A particle in a dodecomino with one partition

· A B C D
· E F · ·
G H I · ·
J K L · ·

A to L are unit squares. A wall of zero thickness stands between A and E. Bound the lowest eigenvalue λ of the continuum −∇² in the lettered region, with ψ = 0 on its walls. Is the five-point finite-difference eigenvalue a bound here?

Bounds are rounded outwards (lower ones down, upper ones up). Gaps and percentages come from the printed bounds.

Enlarging the region lowers λ, so the enclosing 5×4 box gives λ ≥ π²(1/25 + 1/16) ≥ 1.011. Rounding it into a disc of the same area 12 also lowers it (Faber–Krahn), so λ ≥ 2.4048²π/12 ≥ 1.514. Along a wall-to-wall chord of length ℓ, the kinetic energy is at least π²/ℓ² per unit probability. Summed over the axis-parallel chords through a point, 1/ℓ² is 1/16 + 1/16 = 1/8 in B; 1/16 + 1/9 = 25/144 in I and L; 1/9 + 1/9 = 2/9 in H and K; 1/16 + 1/4 = 5/16 in F; 1/9 + 1/4 = 13/36 in E, G and J; 1/16 + 1 = 17/16 in A, C and D. So λ ≥ π²/8 ≥ 1.233.

The inscribed 2×3 rectangle EFHIKL gives λ ≤ 13π²/36 ≤ 3.565. A better trial state mixes the normalized ground states of two rectangles, each extended by zero: u₁ on EFHIKL (2×3, level 3.565) and u₂ on GHIJKL (3×2, level 3.565). Where they overlap, (∫uᵢuⱼ, ∫∇uᵢ·∇uⱼ) is (0.656, 1.44) for u₁u₂. These are rounded to the safe side, and ψ = u₁ + u₂ has ∫ψ² ≥ 3.312 and ∫|∇ψ|² ≤ 10.01, so λ ≤ 3.023.

Hersch's method gives each shared edge its own number p, and adds p∫ψ² over that edge to the energy on one side and −p∫ψ² on the other, which changes nothing in total. Each square then separates into intervals with these Robin coefficients at their ends (∞ at walls), and λ is at least the lowest square's level. The table gives each interval's two coefficients and its ground state, with rounded constants and coordinates measured within the square, and adds up the exact levels, each rounded down.

square | x ends: ground state | y ends: ground state | level ≥
A | (∞, −2.73): sinh(2.71x) | (∞, ∞): sin(πy) | −7.321 + 9.869 = 2.548
B | (2.73, 2.7): cos(1.91x − 0.96) | (−1.34, ∞): sinh(1.05(1−y)) | 3.662 − 1.093 = 2.569
C | (−2.7, 2.73): sinh(2.70(1−x) + 2.6) | (∞, ∞): sin(πy) | −7.290 + 9.869 = 2.579
D | (−2.73, ∞): sinh(2.71(1−x)) | (∞, ∞): sin(πy) | −7.321 + 9.869 = 2.548
E | (∞, 0.01): sin(1.58x) | (−0.98, ∞): sin(0.244(1−y)) | 2.487 + 0.059 = 2.546
F | (−0.01, ∞): sin(1.56(1−x)) | (−0.51, 1.34): sin(0.339(1−y) + 0.25) | 2.447 + 0.114 = 2.561
G | (∞, −1.21): sinh(0.811x) | (0.41, ∞): sin(1.80(1−y)) | −0.658 + 3.223 = 2.565
H | (1.21, 0.41): cos(1.15x − 0.81) | (0.44, 0.98): cos(1.10y − 0.38) | 1.326 + 1.220 = 2.546
I | (−0.41, ∞): sin(1.26(1−x)) | (0.55, 0.51): cos(0.986y − 0.51) | 1.575 + 0.972 = 2.547
J | (∞, −0.65): sin(0.990x) | (∞, −0.41): sin(1.26y) | 0.979 + 1.575 = 2.554
K | (0.65, 0.51): cos(1.03x − 0.56) | (∞, −0.44): sin(1.23y) | 1.052 + 1.503 = 2.555
L | (−0.51, ∞): sin(1.15(1−x)) | (∞, −0.55): sin(1.11y) | 1.333 + 1.234 = 2.567

Hence λ ≥ 2.546, set by E and H. Subdividing tightens this. Each row below uses the optimal p on its grid for the lower bound, and Rayleigh–Ritz with piecewise biquadratic functions for the upper one. Graded parts grow as 1:3:5:… from both ends.

parts per side | numbers p | functions | lower | upper | gap/upper | time
1 | 14 | 29 | 2.552 | 2.731 | 6.6% | 6 ms
2 equal | 76 | 153 | 2.622 | 2.710 | 3.2% | 10 ms
4 equal | 344 | 689 | 2.661 | 2.702 | 1.5% | 30 ms
8 equal | 1456 | 2913 | 2.680 | 2.699 | 0.70% | 0.1 s
8 graded | 1456 | 2913 | 2.6877 | 2.6972 | 0.35% | 0.1 s
16 graded | 5984 | 11969 | 2.6939 | 2.6968 | 0.11% | 0.6 s

The certificate's 2.546 closes 87% of the gap between Faber–Krahn's 1.514 and the upper bound 2.6968.

On a box, the five-point Laplacian always underestimates λ. On this region it gives, in floating point:

spacing | inner points | eigenvalue | verdict
1/2 | 29 | 2.7189 | too high
1/3 | 79 | 2.7250 | too high
1/4 | 153 | 2.7220 | too high
1/6 | 373 | 2.7154 | too high
1/8 | 689 | 2.7111 | too high
1/12 | 1609 | 2.7063 | too high
1/16 | 2913 | 2.7037 | too high
1/24 | 6673 | 2.7012 | too high

So it is not a lower bound here.